One electron on the bare nuclei of C₃H₄O₄ (SMILES O=C(O)CC(=O)O)

The 11 nuclei of C₃H₄O₄ are fixed by this idealized Z-matrix, in bohr and degrees:
O1
C2 O1 2.3
O3 C2 2.55 O1 120
C4 C2 2.8 O1 127.5 O3 −176
C5 C4 2.8 C2 113 O1 −36
O6 C5 2.3 C4 127.5 C2 −36
O7 C5 2.55 C4 112.5 C2 148
H8 O3 1.85 C2 104 O1 2
H9 C4 2.05 C2 107.5 O1 85
H10 C4 2.05 C2 110 O1 −156
H11 O7 1.85 C5 104 C4 179
One nonrelativistic electron in ℝ³ has H = −½Δ − Σ Zᵢ/rᵢ in atomic units. We enclose the deepest levels of this ion, C₃H₄O₄⁵³⁺.

Bounds are rounded outwards (lower ones down, upper ones up). Percentages come from the printed numbers.

Near a nucleus Z, the other 10 attract by Φ + U₁ + U₂ + …, where the multipole Uₗ has the angular mean square (Mₗrˡ)²/(2l+1), so M₁ is the field. Its 1s level should be near e = −Z²/2 − Φ. Distances are shown rounded, but all sums use them unrounded.
O1: Φ = 6/2.3 + 8/4.20 + 6/4.58 + 6/5.51 + 8/5.79 + 8/7.61 + 1/4.15 + 1/5.45 + 1/6.12 + 1/8.57 ≈ 10.048, so e ≈ −42.048. The fields, 1.1 from C2, 0.45 from O3, 0.29 from C4, 0.24 from O6 and 6 more, combine to M₁ = 2.14; M₂ = 0.591 and M₃ = 0.221.
C2: Φ = 8/2.3 + 8/2.55 + 6/2.8 + 6/4.67 + 8/5.51 + 8/6.80 + 1/3.49 + 1/3.94 + 1/3.996 + 1/8.07 ≈ 13.586, so e ≈ −31.586. The fields, 1.5 from O1, 1.2 from O3, 0.77 from C4, 0.28 from C5 and 6 more, combine to M₁ = 0.382; M₂ = 0.793 and M₃ = 0.463.
O3: Φ = 8/4.20 + 6/2.55 + 6/4.45 + 6/6.79 + 8/7.61 + 8/8.86 + 1/1.85 + 1/5.37 + 1/4.61 + 1/10.2 ≈ 9.485, so e ≈ −41.485. The fields, 0.92 from C2, 0.45 from O1, 0.30 from C4, 0.29 from H8 and 6 more, combine to M₁ = 1.88; M₂ = 0.478 and M₃ = 0.196.
C4: Φ = 2×8/4.58 + 2×6/2.8 + 2×8/4.45 + 2×1/5.98 + 2×1/2.05 ≈ 12.686, so e ≈ −30.686. The fields, 0.77 from C2, 0.77 from C5, 0.40 from O3, 0.40 from O7 and 6 more, combine to M₁ = 1.25; M₂ = 0.381 and M₃ = 0.256.
C5: Φ = 8/5.51 + 6/4.67 + 8/6.79 + 6/2.8 + 8/2.3 + 8/2.55 + 1/8.07 + 1/3.99 + 1/3.93 + 1/3.49 ≈ 13.587, so e ≈ −31.587. The fields, 1.5 from O6, 1.2 from O7, 0.77 from C4, 0.28 from C2 and 6 more, combine to M₁ = 0.381; M₂ = 0.792 and M₃ = 0.463.
O6: Φ = 8/5.79 + 6/5.51 + 8/7.61 + 6/4.58 + 6/2.3 + 8/4.20 + 1/8.57 + 1/6.11 + 1/5.46 + 1/4.15 ≈ 10.050, so e ≈ −42.050. The fields, 1.1 from C5, 0.45 from O7, 0.29 from C4, 0.24 from O1 and 6 more, combine to M₁ = 2.14; M₂ = 0.591 and M₃ = 0.221.
O7: Φ = 8/7.61 + 6/6.80 + 8/8.86 + 6/4.45 + 6/2.55 + 8/4.20 + 1/10.2 + 1/4.60 + 1/5.36 + 1/1.85 ≈ 9.484, so e ≈ −41.484. The fields, 0.92 from C5, 0.45 from O6, 0.30 from C4, 0.29 from H11 and 6 more, combine to M₁ = 1.88; M₂ = 0.478 and M₃ = 0.196.

Cutting space into disjoint balls and their exterior, with Neumann conditions, lowers every level. For a nucleus alone in a ball of radius d, the slopes of hydrogen's regular s and p solutions at Zd give floors, in units of Z²: O (d = 0.7) has its first two levels above −0.503×64 and −0.181×64; C (d = 0.8) has its first two levels above −0.509×36 and −0.193×36; H (d = 0.5) has no level under −3.056. In C2's ball the others attract by at most Σ Z/(distance − 0.8) ≈ 8/1.5 + 8/1.75 + 6/2 + 6/3.87 + 8/4.71 + 8/5.998 + 1/2.69 + 1/3.14 + 1/3.20 + 1/7.27, which rounds up to 18.7. The exterior's potential is harmonic, so it is lowest on some ball's surface. For each ball, here are that attraction, the floors under its first two levels, and the floor under the potential on its surface.
ball | others | first | second | surface
O1, O6 | 12.4 | −44.6 | −24.0 | −23.9
C2, C5 | 18.7 | −37.1 | −25.7 | −26.2
O3, O7 | 11.7 | −43.9 | −23.3 | −23.2
C4 | 16.7 | −35.1 | −23.7 | −24.2
H9 (the worst H) | 14.7 | −17.8 | – | −16.7
So at most 7 levels lie under ρ = −26.2, set by C2's surface, and the ground energy is at least −44.6, against −1458 for the united atom.

With that count, Temple's lower bound lies about σ²/(−26.2 − e) under the energy of a trial function with variance σ². A plain 1s has σ² ≈ M₁²/Z² + 9M₂²/2Z⁴ + 45M₃²/Z⁶. The factor 1 + Σ Uₗ(1/(lZ²) + r/((l+1)Z)), over l ≤ L, cancels those multipoles and gains about 9M₁²/4Z⁴ + 15M₂²/2Z⁶ + 525M₃²/8Z⁸.
O1: σ² ≈ 2.14²/64 + 0.591²/910 + 0.221²/5825 ≈ 0.072, and with every remainder bounded it is at most 0.073, costing 0.073/15.8 = 0.0046. Polarizing gains 0.0025 + 1.0×10⁻⁵ + 1.9×10⁻⁷, and leaves σ² ≤ 0.00062, 6.4×10⁻⁵, 5.1×10⁻⁵ for L = 1, 2, 3.
C2: σ² ≈ 0.382²/36 + 0.793²/288 + 0.463²/1037 ≈ 0.0064, and with every remainder bounded it is at most 0.0067, costing 0.0067/5.39 = 0.0012. Polarizing gains 0.00025 + 0.00010 + 8.4×10⁻⁶, and leaves σ² ≤ 0.0026, 0.00029, 3.3×10⁻⁵ for L = 1, 2, 3.
O3: σ² ≈ 1.88²/64 + 0.478²/910 + 0.196²/5825 ≈ 0.055, and with every remainder bounded it is at most 0.056, costing 0.056/15.3 = 0.0037. Polarizing gains 0.0019 + 6.5×10⁻⁶ + 1.5×10⁻⁷, and leaves σ² ≤ 0.00039, 4.0×10⁻⁵, 3.1×10⁻⁵ for L = 1, 2, 3.
C4: σ² ≈ 1.25²/36 + 0.381²/288 + 0.256²/1037 ≈ 0.044, and with every remainder bounded it is at most 0.045, costing 0.045/4.49 = 0.010. Polarizing gains 0.0027 + 2.3×10⁻⁵ + 2.6×10⁻⁶, and leaves σ² ≤ 0.00067, 0.00017, 7.6×10⁻⁵ for L = 1, 2, 3.
C5: σ² ≈ 0.381²/36 + 0.792²/288 + 0.463²/1037 ≈ 0.0064, and with every remainder bounded it is at most 0.0067, costing 0.0067/5.39 = 0.0012. Polarizing gains 0.00025 + 0.00010 + 8.4×10⁻⁶, and leaves σ² ≤ 0.0026, 0.00029, 3.3×10⁻⁵ for L = 1, 2, 3.
O6: σ² ≈ 2.14²/64 + 0.591²/910 + 0.221²/5825 ≈ 0.072, and with every remainder bounded it is at most 0.073, costing 0.073/15.9 = 0.0046. Polarizing gains 0.0025 + 1.0×10⁻⁵ + 1.9×10⁻⁷, and leaves σ² ≤ 0.00062, 6.4×10⁻⁵, 5.1×10⁻⁵ for L = 1, 2, 3.
O7: σ² ≈ 1.88²/64 + 0.478²/910 + 0.196²/5825 ≈ 0.055, and with every remainder bounded it is at most 0.056, costing 0.056/15.3 = 0.0037. Polarizing gains 0.0019 + 6.5×10⁻⁶ + 1.5×10⁻⁷, and leaves σ² ≤ 0.00039, 4.0×10⁻⁵, 3.1×10⁻⁵ for L = 1, 2, 3.

Lehmann's method treats the 7 functions together: if (H−λ)(H−ρ) is negative on the span of m of them, m levels lie between λ and ρ. Terms between sites are bounded by Cauchy–Schwarz. This and Ritz's upper bounds take 1.0 s of interval arithmetic. The table has each level's enclosure without polarization, its widths before rounding as L grows, and the best enclosure.
level | near | L=0 | widths at L=1, 2, 3 | best | width/Φ
1 | O6 | [−42.0550, −42.0504] | 4×10⁻⁵, 4×10⁻⁶, 3×10⁻⁶ | [−42.052983, −42.052979] | 4×10⁻⁵%
2 | O1 | [−42.0528, −42.0482] | 4×10⁻⁵, 4×10⁻⁶, 3×10⁻⁶ | [−42.050749, −42.050746] | 3×10⁻⁵%
3 | O3 | [−41.4884, −41.4846] | 3×10⁻⁵, 2×10⁻⁶, 2×10⁻⁶ | [−41.486629, −41.486627] | 2×10⁻⁵%
4 | O7 | [−41.4881, −41.4844] | 3×10⁻⁵, 2×10⁻⁶, 2×10⁻⁶ | [−41.486384, −41.486381] | 3×10⁻⁵%
5 | C5 | [−31.5886, −31.5872] | 0.0005, 5×10⁻⁵, 8×10⁻⁶ | [−31.587650, −31.587640] | 7×10⁻⁵%
6 | C2 | [−31.5870, −31.5857] | 0.0005, 5×10⁻⁵, 8×10⁻⁶ | [−31.586126, −31.586116] | 7×10⁻⁵%
7 | C4 | [−30.6959, −30.6859] | 0.0001, 4×10⁻⁵, 2×10⁻⁵ | [−30.68868, −30.68866] | 0.0002%

Only the rounding of the Z-matrix makes Φ differ within {O1, O6}, {C2, C5} and {O3, O7}, which symmetry would make equivalent. The O levels spread over at least 0.566, from O6 up to O7. The C levels spread over at least 0.898, from C5 up to C4. To more digits C4's e is in [−30.6859159, −30.6859158], so level 7 lies between 0.00274 and 0.00277 below it. The balls' −44.6 was 6.1% too low.